Bottom of the lowest band, from local energies, in a base-centred orthorhombic lattice with space group Ccc2

A particle in the infinite continuum has H = −∇² + V, where

V = −2.5 C₁ − 4 C₂ − C₃
C₁ = cos x cos y
C₂ = sin x sin y sin z
C₃ = sin 2z

The coordinates are the phases bᵢ·r of the conventional cell's reciprocal basis, so ∇² = ∂x² + 1.5∂y² + 2∂z², with energies in units of ħ²b₁²/2m. Reciprocal vectors G = (h, j, l) have integer entries with h + j even, and |G|² = h² + 1.5j² + 2l². Bound the least energy E₀, which is measured from V's mean.

Bounds are rounded outwards (lower ones down, upper ones up). Percentages come from the printed numbers.

Term by term V ≥ −(2.5×1 + 4×1 + 1×1) = −7.5, and subdividing the cell proves V ≥ v = −4.41. To improve on E₀ ≥ −4.41, write H = (∇ + ∇S)†·(∇ + ∇S) + ε, with S real and periodic. Here ε = V + ∇²S − |∇S|² is the local energy of exp(−S). The first term is nonnegative and annihilates exp(−S), so min ε ≤ E₀ ≤ max ε (Barta).

Build S from C₁, C₂ and C₃. Each symmetrized wave C below has −∇²C = tC, so its coefficient in ∇Cᵢ·∇Cⱼ is that in CᵢCⱼ times (tᵢ + tⱼ − t)/2.

wave | t | size at most
C₁ | 2.5 | 1
C₂ | 4.5 | 1
C₃ | 8 | 1
C₄ = cos 2x | 4 | 1
C₅ = sin x sin y cos z | 4.5 | 1
C₆ = cos 2y | 6 | 1
C₇ = cos 2z | 8 | 1
C₈ = cos 2x cos 2y | 10 | 1
C₉ = cos x cos y sin 2z | 10.5 | 1
C₁₀ = sin 2x sin 2y sin z | 12 | 1
C₁₁ = cos 2x cos 2z | 12 | 1
C₁₂ = cos 2y cos 2z | 14 | 1
C₁₃ = cos 2x cos 2y cos 2z | 18 | 1
C₁₄ = sin x sin y cos 3z | 20.5 | 1
C₁₅ = cos 4z | 32 | 1

C₁² = 1/4 + (1/4) C₄ + (1/4) C₆ + (1/4) C₈, so |∇C₁|² = 5/8 + (1/8) C₄ − (1/8) C₆ − (5/8) C₈
C₁C₂ = (1/4) C₁₀, so ∇C₁·∇C₂ = −(5/8) C₁₀
C₁C₃ = C₉, so ∇C₁·∇C₃ = 0
C₂² = 1/8 − (1/8) C₄ − (1/8) C₆ − (1/8) C₇ + (1/8) C₈ + (1/8) C₁₁ + (1/8) C₁₂ − (1/8) C₁₃, so |∇C₂|² = 9/16 − (5/16) C₄ − (3/16) C₆ − (1/16) C₇ − (1/16) C₈ − (3/16) C₁₁ − (5/16) C₁₂ + (9/16) C₁₃
C₂C₃ = (1/2) C₅ − (1/2) C₁₄, so ∇C₂·∇C₃ = 2 C₅ + 2 C₁₄
C₃² = 1/2 − (1/2) C₁₅, so |∇C₃|² = 4 + 4 C₁₅

For S = s₁C₁ + s₂C₂ + s₃C₃, ε has mean −0.625 s₁² − 0.5625 s₂² − 4 s₃², and its terms include C₁ times −2.5 − 2.5 s₁, C₂ times −4 − 4.5 s₂ and C₃ times −1 − 8 s₃.

The coefficients −1, −8/9 and −0.125 would make ∇²S cancel V. Tuned for a term-by-term estimate, S = −0.71 C₁ − 0.59 C₂ − 0.12 C₃ gives
ε = −0.56846875 − 0.725 C₁ − 1.345 C₂ − 0.04 C₃ + 0.04576875 C₄ − 0.2832 C₅ + 0.12828125 C₆ + 0.02175625 C₇ + 0.33681875 C₈ + 0.523625 C₁₀ + 0.06526875 C₁₁ + 0.10878125 C₁₂ − 0.19580625 C₁₃ − 0.2832 C₁₄ − 0.0576 C₁₅.
The waves add up to at most 4.1602 in size, so E₀ ≥ −4.729, which is no better than v.

Tuned for the true minimum, S = −0.51 C₁ − 0.57 C₂ − 0.11 C₃ gives
ε = −0.39371875 − 1.225 C₁ − 1.435 C₂ − 0.12 C₃ + 0.06901875 C₄ − 0.2508 C₅ + 0.09343125 C₆ + 0.02030625 C₇ + 0.18286875 C₈ + 0.363375 C₁₀ + 0.06091875 C₁₁ + 0.10153125 C₁₂ − 0.18275625 C₁₃ − 0.2508 C₁₄ − 0.0484 C₁₅.
At (π/2, π/2, π/2), ε ≈ −1.532, and subdivision proves −1.566 ≤ ε ≤ 1.45 everywhere.

Since min ε is concave in S, it can be maximized numerically, and then proved by subdivision. The listed waves join S in order of their terms' sizes in the last ε above. The shortfall is measured from the upper end of −0.9474 ≤ E₀ ≤ −0.9473, which Ritz's method and a Schur complement give in 473 fully symmetric functions (the ground state is positive, so it has that symmetry).

waves in S | rounded coefficients of C₁, C₂, C₃ | E₀ ≥ | relative shortfall | time
C₁, C₂ and C₃ | −0.50, −0.58, −0.11 | −1.564 | 65% | 0.1 s
+ C₅, C₁₀ | −0.58, −0.65, −0.10 | −1.384 | 46% | 0.5 s
+ C₈, C₁₃, C₁₄ | −0.71, −0.73, −0.11 | −1.167 | 23% | 0.8 s
+ C₄, C₆, C₇, C₉, C₁₁, C₁₂, C₁₅ | −0.73, −0.76, −0.12 | −1.065 | 12% | 0.8 s
+ 15 more from the previous row's ε | −0.77, −0.77, −0.12 | −1.034 | 9.2% | 0.9 s

Second-order perturbation theory gives −2.5²×(1/4)/2.5 − 4²×(1/8)/4.5 − 1²×(1/2)/8 ≈ −1.132, which is provably too low, by about 19% of |E₀|.

Scale V by λ, and compare the first row's bound and relative shortfall with those of the Schur complement on the 8 functions of least t, which lowers λV among the rest to a floor proved afresh for each λ. Barta's bounds use the unrounded coefficients.

λ | E₀ at most | floor of λV | rounded coefficients in S | Barta | Schur
0.25 | −0.069674 | −1.11 | −0.20, −0.20, −0.033 | −0.1469 (111%) | −0.069709 (0.050%)
1 | −0.9473 | −4.41 | −0.50, −0.58, −0.11 | −1.564 (65%) | −0.973 (2.7%)
4 | −8.25 | −17.7 | −0.75, −1.3, −0.29 | −10.67 (29%) | −11.95 (45%)
16 | −50.0 | −70.5 | −1.0, −2.9, −0.67 | −55.2 (10%) | −74.2 (48%)

Barta's bound is the higher only at λ = 4 and 16.